Sharing the kinetic energy among the terms of the potential −4/√r + 2r^(3/2) + r³

In the continuum in three dimensions, H = −∇² + V(r) (ħ = 1, mass ½), with V(r) = −4/√r + 2r^(3/2) + r³. Bound the lowest level E for ℓ = 1, ℓ = 3 and ℓ = 5 by splitting H into three one-term problems. Errors, in brackets, are relative to the kinetic energy.

Bounds are rounded outwards (lower ones down, upper ones up), and the scaled levels ε are rounded down. Errors come from the printed numbers.

Give each term a share x of T = −∇². The lowest level of a sum is at least the sum of the lowest levels, which by scaling are 4^(4/3) ε/x^(1/3) for −4/√r, 2^(4/7) x^(3/7) ε for 2r^(3/2) and x^(3/5) ε for r³. Each ε is the level for coefficients of unit size. It depends on λ, where the centrifugal term is (λ² − ¼)/r². Validated node counts bound ε from below. The best shares make ⟨T⟩ equal in the pieces' own ground states. Next, λ²/r² can have its own shares y, so that a piece's kinetic part is proportional to x(−d²/dr² − 1/(4r²)) + yλ²/r², and its own λ is λ√(y/x). The best y make the pieces agree on ⟨1/r²⟩ too. Moments are uncertified, as is a piece's slack, which is its energy in the true state minus its lowest level. Errors are measured from the middle of the true level's interval.

For ℓ = 1, λ = 1.5, and the true level has 4.81773 < E < 4.81774, ⟨T⟩ ≈ 5.07 and ⟨1/r²⟩ ≈ 1.38. With ε = −0.286611, 4.25082 and 6.19185, equal shares give −2.625 + 3.945 + 3.203, or E ≥ 4.52 (5.9%), and ⟨T⟩ ≈ 2.62, 5.07 and 5.77. Shares 0.204, 0.335 and 0.461 give −3.0915 + 3.9531 + 3.8908, or E ≥ 4.752 (1.3%), with ⟨T⟩ ≈ 5.05, 5.06 and 5.06, and ⟨1/r²⟩ ≈ 1.59, 1.38 and 1.30. With both kinds of share:
term | x | y | own λ | ε | level | ⟨1/r²⟩ | share of slack
−4/√r | 0.11 | 0.259 | 2.3017 | −0.231426 | −3.0669 | 1.38 | 64%
2r^(3/2) | 0.33 | 0.333 | 1.5068 | 4.26097 | 3.9371 | 1.39 | 7%
r³ | 0.56 | 0.408 | 1.2803 | 5.56893 | 3.9326 | 1.38 | 29%
This sums to E ≥ 4.802 (0.31%), so y removes 76% of the error. The radial function r exp(−½(r/b)²) has ⟨H⟩ ≈ 2.5/b² − 3.40922/√b + 3.83537b^(3/2) + 4.51352b³. At b = 0.703 that is 5.05859 − 4.06609 + 2.26069 + 1.56813, so E ≤ 4.8214 (0.072%). The radial function r exp(−½(r/b)^1.9) has ⟨H⟩ ≈ 2.237005/b² − 3.324877/√b + 4.16496b^(3/2) + 5.37099b³. At b = 0.664 that is 5.07377 − 4.08029 + 2.25353 + 1.57238, so E ≤ 4.8194 (0.033%).

For ℓ = 3, λ = 3.5, and the true level has 12.85780 < E < 12.85781, ⟨T⟩ ≈ 9.01 and ⟨1/r²⟩ ≈ 0.570. With ε = −0.184006, 7.10007 and 12.2734, equal shares give −1.685 + 6.589 + 6.349, or E ≥ 11.25 (18%), and ⟨T⟩ ≈ 1.69, 8.47 and 11.4. Shares 0.0949, 0.3 and 0.6051 give −2.5615 + 6.2978 + 9.0795, or E ≥ 12.815 (0.48%), with ⟨T⟩ ≈ 9.00, 9.00 and 9.00, and ⟨1/r²⟩ ≈ 0.624, 0.579 and 0.558. With both kinds of share:
term | x | y | own λ | ε | level | ⟨1/r²⟩
−4/√r | 0.04 | 0.11 | 5.8041 | −0.13681 | −2.54006 | 0.568
2r^(3/2) | 0.27 | 0.309 | 3.7443 | 7.43363 | 6.30256 | 0.570
r³ | 0.69 | 0.581 | 3.2117 | 11.3574 | 9.09051 | 0.570
This sums to E ≥ 12.8530 (0.053%), so y removes 89% of the error. The radial function r³ exp(−½(r/b)²) has ⟨H⟩ ≈ 4.5/b² − 2.849133/√b + 6.05441b^(3/2) + 10.3166b³. At b = 0.707 that is 9.00272 − 3.38847 + 3.59916 + 3.64582, so E ≤ 12.8593 (0.017%).

For ℓ = 5, λ = 5.5, and the true level has 20.896935 < E < 20.896936, ⟨T⟩ ≈ 13.3 and ⟨1/r²⟩ ≈ 0.369. With ε = −0.141309, 9.76623 and 18.9161, equal shares give −1.29 + 9.06 + 9.78, or E ≥ 17.5 (26%), and ⟨T⟩ ≈ 1.29, 11.7 and 17.6. Shares 0.0582, 0.265 and 0.6768 give −2.31531 + 8.21417 + 14.96607, or E ≥ 20.864 (0.25%), with ⟨T⟩ ≈ 13.3, 13.3 and 13.3, and ⟨1/r²⟩ ≈ 0.394, 0.375 and 0.365. With both kinds of share:
term | x | y | own λ | ε | level | ⟨1/r²⟩
−4/√r | 0.023 | 0.0644 | 9.2033 | −0.103056 | −2.30097 | 0.369
2r^(3/2) | 0.22 | 0.274 | 6.1380 | 10.5901 | 8.22429 | 0.369
r³ | 0.757 | 0.6616 | 5.1418 | 17.6926 | 14.97094 | 0.369
This sums to E ≥ 20.8942 (0.021%), so y removes 92% of the error. The radial function r⁵ exp(−½(r/b)^2.1) has ⟨H⟩ ≈ 7.473131/b² − 2.6565542/√b + 7.235642b^(3/2) + 14.17397b³. At b = 0.75 that is 13.285566 − 3.067525 + 4.699687 + 5.979644, so E ≤ 20.89738 (0.0033%).